Band bottom of a rectangular array of antidots with plane group p2gg

A particle in the infinite continuum has H = −∇²/(4π²) + V. The cell is spanned by perpendicular vectors of lengths 1 and 1.25. With centres in fractional coordinates, V = 0.6 in discs of radius 0.2 centred at (0.15, 0.35), (0.35, 0.85), (0.65, 0.15) and (0.85, 0.65); and V = 0 elsewhere. Bound its least energy E₀.

Bounds are rounded outwards (lower ones down, upper ones up), and each term in a sum's upper bound is rounded up. Percentage widths come from the printed numbers.

The discs fill f = 4×π×0.2²/1.25 ≈ 0.40212 of the cell. So ⟨V⟩ ≈ 0.24127, its variance is σ² ≈ 0.08655, and 0 ≤ E₀ ≤ 0.2413. Wave vectors are listed in the reciprocal basis, so exp(2πi G·r) is periodic for integers G = (h, j), and |G|² = h² + 0.64j². The ground state is periodic, and every wave but the constant has kinetic energy t = |G|² ≥ 0.64. Temple's bound is ⟨V⟩ − σ²/(0.64 − ⟨V⟩) ≥ 0.024. Capping all those t at 0.64 lowers H to 0.64 + V minus 0.64 times the projector on the constant. So E is a lower bound if 0.64 + V − E is positive, with harmonic mean at least 0.64. At E = 0.1404 that mean is 1/(0.40212/1.0996 + 0.59788/0.4996) ≈ 0.64004.

The Fourier coefficients are V(G) = V f F S, where F = 2J₁(x)/x at x = 2π|G| × radius, and S is the mean of exp(−2πi G·r) over the centres. Let w sum |V(G)|² over a set of equivalent G, so that by Parseval the w total σ². Among the first shells, it vanishes for (0, 1), (1, 0) and (0, 3). Off the constant, H ≥ t, so by the Schur complement any E below 0.64 with Σ w/(t − E) ≤ ⟨V⟩ − E is a lower bound. Try E = 0.214, with F and w calculated from unrounded values:

G | count | t | x | F | S | w | w/(t − 0.214) ≤
(1, 1) | 4 | 1.64 | 1.61 | 0.709 | −0.345 | 0.013987 | 0.00981
(0, 2) | 2 | 2.56 | 2.01 | 0.573 | −0.309 | 0.00365 | 0.00156
(1, 2) | 4 | 3.56 | 2.37 | 0.444 | 0.769 | 0.02716 | 0.00812
(2, 0) | 2 | 4 | 2.51 | 0.393 | −0.309 | 0.00172 | 0.00046
(2, 1) | 4 | 4.64 | 2.71 | 0.325 | −0.769 | 0.01454 | 0.00329

The remaining 0.0255, or 29% of σ², has t ≥ 6.56 and adds at most 0.00402. The total, 0.02726, is under ⟨V⟩ − E ≥ 0.02727, so E₀ ≥ 0.214, which beats 0.1404.

Now keep all waves below t = Λ, and write [g] for a function's matrix in them. Schur's bound subtracts ([V²] − [V]²)/(Λ − E) from [V]. Capping the kinetic energy at Λ replaces [V] by [1/(Λ + V − E)]⁻¹ − Λ + E, since a positive g is at least [1/g]⁻¹. Either way, E is a lower bound if t plus that matrix has no eigenvalue below E.

waves | Λ | Ritz (upper) | Schur | capped | width/(⟨V⟩ − E₀) | time
1 | 0.640 | 0.25 | 0.08 | 0.14 | 510% | 4 ms
9 | 2.56 | 0.233 | 0.202 | 0.206 | 125% | 4 ms
23 | 6.56 | 0.2207 | 0.2167 | 0.2170 | 17% | 7 ms
71 | 18.6 | 0.22004 | 0.21912 | 0.21913 | 4.2% | 15 ms
199 | 51.6 | 0.21977 | 0.21957 | 0.21957 | 0.93% | 71 ms
603 | 153 | 0.219712 | 0.219675 | 0.219675 | 0.17% | 1.0 s

So 0.219675 ≤ E₀ ≤ 0.219712. The table's percentages take ⟨V⟩ − E₀ as 0.021558. From 71 waves on, the width falls about as Λ^−1.5. The Ritz state has kinetic energy 0.021, and 33% of its weight in the discs, which fill 40%.

Second-order perturbation theory has Σw/t ≈ 0.00853 + 0.00143 + 0.00763 + 0.00043 + 0.00313, plus at most 0.00389. Its energy, in [0.2162, 0.2202], isn't placed on either side of E₀ by these bounds.

At other strengths:

V scaled by | ⟨V⟩ | capped, one wave | E₀ from 199 waves
−1 | −0.2413 | −0.3735 | [−0.26385, −0.26364]
0.25 | 0.0603 | 0.0523 | [0.05893, 0.05895]
1 | 0.2413 | 0.1404 | [0.21957, 0.21977]
4 | 0.9651 | 0.2189 | [0.6620, 0.6643]